Partition function of an Ising ferromagnet on a sawtooth ring of 5 triangles

Spins σ = ±1 on sites a to j have H = −ΣJσσ′ over 15 bonds.
J = 1: ab, ac, ai, aj, bc, cd, ce, de, ef, eg, fg, gh, gi, hi, ij
Bound ln Z at kT = 2.

Bounds are rounded outwards (lower ones down, upper ones up), and the gaps between them come from the printed numbers.

As a trial state, keep only the tree ac, bc, cd, ce, eg, fg, gh, gi, ij. Correlations multiply along it, with t = tanh(1/2) = 0.4621, so the other bonds' J⟨σσ⟩ are: ab via c, t²; ai via ceg, t⁴; aj via cegi, t⁵; de via c, t²; ef via g, t²; hi via g, t². Gibbs–Bogoliubov adds (4t² + t⁴ + t⁵)/T to 10 ln 2 + 9 ln cosh(1/2), so ln Z ≥ 8.472. Retuning the tree's correlations gives 8.975, with gi moving most, to 0.90.

If a random tree contains each bond with probability ρ, then H is the mean of tree models with couplings J/ρ, and convexity bounds ln Z from above. With the two trees
ab, ac, aj, cd, ef, eg, gh, gi, ij
ac, ai, aj, bc, ce, de, fg, gi, hi
equally likely, ln Z ≤ 10 ln 2 + 6 ln cosh(1) + 3 ln cosh(1/2) ≤ 9.895. Over all 810 spanning trees, ρ is the effective resistance: 8/15 on ac, ai, ce, eg, gi; 19/30 on ab, aj, bc, cd, de, ef, fg, gh, hi, ij. That gives 9.761.

Any n sites can hold Σρ ≤ n − 1, and within that limit the best ρ evens out |J|/ρ. The densest part is the whole graph, with Σ|J| = 15 for nine tree bonds. So ln Z ≤ 10 ln 2 + 9 ln cosh(5/6) ≤ 9.751, whatever the signs.

Splitting Z by the relative signs of some spins merges them into one, which feels the sum of their fields. Each line bounds one branch's ln Z with its own best ρ, after any constant ΣJσσ′/T among the merged spins.
a = b: field 2c + i + j; 1/2 + 9 ln 2 + ln cosh(1) + 7 ln cosh(6/7) ≤ 9.47923
a = −b: field i + j; −1/2 + 9 ln 2 + 8 ln cosh(3/4) ≤ 7.80446
a = b = j: field 2c + 2i; 1 + 8 ln 2 + 2 ln cosh(1) + 5 ln cosh(9/10) ≤ 9.212
a = b = −j: field 2c; 8 ln 2 + ln cosh(1) + 6 ln cosh(3/4) ≤ 7.529
a = −b = j: field 2i; 8 ln 2 + ln cosh(1) + 6 ln cosh(3/4) ≤ 7.529
a = −b = −j: field 0; −1 + 8 ln 2 + 6 ln cosh(3/4) ≤ 6.095
a = b = j = c: field d + e + 2i; 2 + 7 ln 2 + ln cosh(1) + 5 ln cosh(9/10) ≤ 9.085
a = b = j = −c: field −d − e + 2i; 7 ln 2 + ln cosh(1) + 5 ln cosh(9/10) ≤ 7.085
a = b = −j = c: field d + e; 1 + 7 ln 2 + 6 ln cosh(3/4) ≤ 7.402
a = b = −j = −c: field −d − e; −1 + 7 ln 2 + 6 ln cosh(3/4) ≤ 5.402
a = −b = j = c: field d + e + 2i; 7 ln 2 + ln cosh(1) + 5 ln cosh(9/10) ≤ 7.085
a = −b = j = −c: field −d − e + 2i; 7 ln 2 + ln cosh(1) + 5 ln cosh(9/10) ≤ 7.085
a = −b = −j = c: field d + e; −1 + 7 ln 2 + 6 ln cosh(3/4) ≤ 5.402
a = −b = −j = −c: field −d − e; −1 + 7 ln 2 + 6 ln cosh(3/4) ≤ 5.402
The table sums Z over these branches and those of further splits, giving each its own retuned tree for the lower bound. The spins are picked greedily for the upper bound, in an untimed search. Gaps are relative to ln Z − 10 ln 2, which by enumeration is 2.357.
spins merged | ln Z ≥ | ln Z ≤ | gap | time
ab | 9.042 | 9.651 | 26% | 0.08 s
abj | 9.103 | 9.560 | 19% | 0.2 s
abjc | 9.121 | 9.597 | 20% | 0.3 s
abjcg | 9.216 | 9.455 | 10% | 0.4 s
abjcge | 9.259 | 9.354 | 4.0% | 0.6 s
abjcgeh | 9.288 | 9.289 | 0.042% | 0.09 s

Of five rings of 3 bonds, none is frustrated. Enumeration gives the levels −15 (×2), −11 (×10), −7 (×100), −3 (×260), … and ln Z = 9.288. Bethe's choice ρ = 1 gives 8.733, which the bounds already show to be too low. At other temperatures, without branching, ln Z is bounded as follows.
T | tree ≥ | exact | reweighted ≤
8 | 7.01 | 7.06 | 7.13
4 | 7.29 | 7.47 | 7.70
1 | 15.78 | 15.80 | 16.01
1/2 | 30.69 | 30.69 | 30.71